The monomer–dimer gas on the honeycomb lattice with two types of bond

The infinite honeycomb lattice has sites A to F in each cell (r₁,r₂). With a bare letter meaning cell 0, the bonds of type 1 are the translates of A–B, A–F(0,−1), B–E(1,−1), C–D(−1,0), C–E and D–F; those of type 2 are the translates of A–C, B–D and E–F. Dimers cover bonds, no two sharing a site, with activity z on type 1 and 2z on type 2, where z = 1/2. Bound the pressure p = lim (ln Z)/N per site.

Bounds are rounded outwards (lower ones down, upper ones up). Gaps and percentages come from the printed numbers.

By Heilmann–Lieb the matching polynomial's roots are real, with squares x ≤ 4×3 = 12, as a path continues along bonds of total weight at most 3. So p is the mean of g(x) = ½ ln(1 + (1/2)x), whose derivatives alternate in sign. By Godsil, ⟨xᵏ⟩ counts closed walks of length 2k on the tree of self-avoiding paths, each outward step weighted by its activity over z.

From any site, the paths of 1, 2, … steps weigh 4, 10, 26, 66, 170, and the closed walks of 2, 4, … steps 4, 4² + 2×3 + 2×2 = 26, 4³ + 2×4×10 + 2×3² + 2×2² + 26 = 196, then 1590 and 13484.
With three rings of 6 bonds per cell, of total weight 17, the mean first departs from that on the tree of all non-reversing paths at k = 6: 117836 − 12×17/6 = 117802.

For k = 0, 1, …, the moments mₖ = ⟨xᵏ⟩ begin 1, 4, 26, 196, 1590, 13484, 117802, 1051236. The means of (12 − x)xᵏ begin 8, 22, 116, 762, 5596, 44006.

A Gauss, Radau or Lobatto rule replaces the spectrum by a few weighted nodes with the same moments up to order K, fixing none, one or both ends of x's range as nodes. The others are the roots of a polynomial that is orthogonal under the weight which vanishes at those ends. The rule integrates a Hermite interpolant of g, whose remainder has one sign, so rules with a node at 0 give lower bounds and the others upper bounds.
K = 1: Lobatto gives (2/3) g(0) + (1/3) g(12), so p ≥ 0.324.
   Gauss gives g(4), so p ≤ 0.550.
K = 2: Radau gives (5/13) g(0) + (8/13) g(13/2), so p ≥ 0.445.
   Radau gives (32/37) g(11/4) + (5/37) g(12) ≈ 0.3741 + 0.1315, so p ≤ 0.506.
K = 3: Lobatto gives (37/116) g(0) + 0.6202 g(58/11) + (9/148) g(12) ≈ 0 + 0.400 + 0.059, so p ≥ 0.459.
   Gauss, from the roots of 5x² − 46x + 54, gives 0.5932 g((23 − √259)/5) + 0.4068 g((23 + √259)/5) ≈ 0.156 + 0.324, so p ≤ 0.480.
K = 4: Radau, from the roots of 27x² − 316x + 731, gives (169/731) g(0) + 0.47757 g(3.1741) + 0.29124 g(8.5296) ≈ 0 + 0.22697 + 0.24188, so p ≥ 0.4688.
   Radau, from the roots of 111x² − 886x + 827, gives 0.5224 g(1.079) + 0.45025 g(6.903) + (169/6179) g(12) ≈ 0.1127 + 0.3362 + 0.0266, so p ≤ 0.4755.
K = 5: Lobatto, from the roots of 827x² − 8680x + 17123, gives 0.2042 g(0) + 0.44172 g(2.6334) + 0.34134 g(7.8623) + 0.01275 g(12) ≈ 0 + 0.18555 + 0.27232 + 0.01241, so p ≥ 0.4702.
   Gauss, from the roots of 169x³ − 2432x² + 8753x − 4904, gives 0.4056 g(0.6841) + 0.37949 g(4.7200) + 0.21492 g(8.9864) ≈ 0.05966 + 0.22996 + 0.18306, so p ≤ 0.4727.
K = 6: Radau, from the roots of 613x³ − 10250x² + 48469x − 56466, gives 0.1584 g(0) + 0.356455 g(1.73639) + 0.31492 g(5.7357) + 0.170264 g(9.24893) ≈ 0 + 0.111387 + 0.212996 + 0.147034, so p ≥ 0.47141.
   Radau, from the roots of 617x³ − 8188x² + 26441x − 12756, gives 0.3717 g(0.5831) + 0.364725 g(4.15574) + 0.258054 g(8.53183) + 0.005489 g(12) ≈ 0.04755 + 0.20502 + 0.21435 + 0.00534, so p ≤ 0.47226.

Gaps are relative to the last row's midpoint, p ≈ 0.472, and some odd K are skipped.
K | p ≥ | p ≤ | gap/p
6 | 0.47141 | 0.47226 | 0.18%
7 | 0.47159 | 0.47192 | 0.070%
8 | 0.47174 | 0.47186 | 0.025%
10 | 0.471787 | 0.471805 | 0.0038%
12 | 0.4717942 | 0.4717968 | 0.00055%
14 | 0.47179519 | 0.47179559 | 8.5×10⁻⁵%
These rules and 16 exact moments took 0.2 s. The Mayer series begins 1 − 13/8 + 49/12 − 795/64 ≈ −8.964, with growing terms. At K = 8, knowing only x ≤ 24 gives p ≤ 0.47189, and having no ceiling p ≤ 0.47192, which multiply the gap by 1.3 and 1.5.

The covered share of the sites is ρ = ⟨zx/(1 + zx)⟩. Its derivatives in x alternate too, and the rules without the top node are Padé approximants. These are the first few.
ρ ≤ 4z/(1 + 4z) ≤ 0.6667
ρ ≥ 8z/(2 + 13z) ≥ 0.4705
ρ ≤ (20z + 54z²)/(5 + 46z + 54z²) ≤ 0.5663
ρ ≥ (108z + 562z²)/(27 + 316z + 731z²) ≥ 0.5288
ρ ≤ (676z + 5334z² + 4904z³)/(169 + 2432z + 8753z² + 4904z³) ≤ 0.5458
K = 14 gives 0.5413544 ≤ ρ ≤ 0.5413592. The Bethe approximation, which ignores rings, gives p ≈ 0.471726, and that lies 0.015% of p below the lower bound.